Partition function of an Ising spin glass on an antiprism over a 7-gon

Spins σ = ±1 on sites a to n have H = −ΣJσσ′ over 28 bonds.
J = 1: an, bn, de, gh, hj, kl, mn
J = −1: ab, ac, bc, ef, ik
J = 2: bd, cd, eg, gi, hi, ij, jk, jl
J = −2: am, ce, df, fg, fh, km, lm, ln
Bound ln Z at kT = 3.

Bounds are rounded outwards (lower ones down, upper ones up), and the gaps between them come from the printed numbers.

As a trial state, keep only the tree am, bd, ce, df, eg, fg, gi, hi, ij, jl, km, lm, ln. Correlations multiply along it, with t₁ = tanh(1/3) = 0.3215 and t₂ = tanh(2/3) = 0.5828, so the other bonds' J⟨σσ⟩ are: ab via mljigfd, −t₂⁸; ac via mljige, t₂⁷; an via ml, −t₂³; bc via dfge, t₂⁵; bn via dfgijl, −t₂⁷; cd via egf, −2t₂⁴; de via fg, t₂³; ef via g, t₂²; fh via gi, 2t₂³; gh via i, t₂²; hj via i, t₂²; ik via jlm, −t₂⁴; jk via lm, 2t₂³; kl via m, t₂²; mn via l, t₂². Gibbs–Bogoliubov adds (5t₂² + 4t₂³ − 3t₂⁴ + t₂⁵ − t₂⁸)/T to 14 ln 2 + 13 ln cosh(2/3), so ln Z ≥ 13.133. Retuning the tree's correlations gives 13.671, with hi moving most, to 0.94.

If a random tree contains each bond with probability ρ, then H is the mean of tree models with couplings J/ρ, and convexity bounds ln Z from above. With the three trees
am, bd, ce, de, df, eg, gh, hi, ij, ik, jl, lm, mn
ab, an, bc, cd, ef, fg, fh, gi, hj, jk, kl, km, ln
ac, am, bn, cd, ce, df, fg, gi, hi, jk, jl, km, ln
equally likely, ln Z ≤ 14 ln 2 + (34/3) ln cosh(1) + (5/3) ln cosh(2) ≤ 16.829. Weighting all spanning trees by Π|J| makes ρ = |J| times the effective resistance: it runs from about 0.29 on gh to about 0.61 on am. The unrounded values give 16.714.

Any n sites can hold Σρ ≤ n − 1, and within that limit the best ρ evens out |J|/ρ. The densest part is the whole graph, with Σ|J| = 44 for 13 tree bonds. So ln Z ≤ 14 ln 2 + 13 ln cosh(44/39) ≤ 16.655, whatever the signs.

Splitting Z by the relative signs of some spins merges them into one, which feels the sum of their fields. Each line bounds one branch's ln Z with its own best ρ, after any constant ΣJσσ′/T among the merged spins.
c = d: field −a + b − e − 2f; 2/3 + 13 ln 2 + 11 ln cosh(35/33) + ln cosh(1) ≤ 15.3990
c = −d: field −a − 3b − 3e + 2f; −2/3 + 13 ln 2 + 12 ln cosh(7/6) ≤ 15.1372
c = d = g: field −a + b + e − 4f + h + 2i; 2/3 + 12 ln 2 + ln cosh(4/3) + 2 ln cosh(7/6) + 6 ln cosh(10/9) + ln cosh(1) + ln cosh(2/3) ≤ 14.5904
c = d = −g: field −a + b − 3e − h − 2i; 2/3 + 12 ln 2 + 8 ln cosh(25/24) + 3 ln cosh(1) ≤ 14.0128
c = −d = g: field −a − 3b − e + h + 2i; −2/3 + 12 ln 2 + 9 ln cosh(10/9) + 2 ln cosh(2/3) ≤ 12.7538
c = −d = −g: field −a − 3b − 5e + 4f − h − 2i; −2/3 + 12 ln 2 + 2 ln cosh(5/3) + 9 ln cosh(32/27) ≤ 14.9006
The table sums Z over these branches and those of further splits, giving each its own retuned tree for the lower bound. The spins are picked greedily for the upper bound, in an untimed search. Gaps are relative to ln Z − 14 ln 2, which by enumeration is 4.404.
spins merged | ln Z ≥ | ln Z ≤ | gap | time
cd | 13.787 | 15.970 | 50% | 0.2 s
cdg | 13.834 | 15.717 | 43% | 0.3 s
cdgb | 13.852 | 15.524 | 38% | 0.5 s
cdgbh | 13.929 | 15.426 | 34% | 0.8 s
cdgbhk | 14.005 | 15.315 | 30% | 1 s
cdgbhka | 14.056 | 14.840 | 18% | 2 s
cdgbhkal | 14.084 | 14.527 | 10% | 4 s

Of 14 rings of 3 bonds, abc, abn, amn, bcd, cde and ijk are frustrated; of 14 rings of 4 bonds, amln, cdfe, hikj and ijlk are frustrated. Enumeration gives the levels −32 (×4), −30 (×14), −28 (×10), −26 (×18), … and ln Z = 14.108. Bethe's choice ρ = 1 gives 13.678, which the bounds already show to be too low. At other temperatures, without branching, ln Z is bounded as follows.
T | tree ≥ | exact | reweighted ≤
12 | 9.89 | 9.98 | 10.22
6 | 10.56 | 10.82 | 11.68
3/2 | 23.06 | 23.55 | 30.17
3/4 | 44.06 | 44.28 | 59.37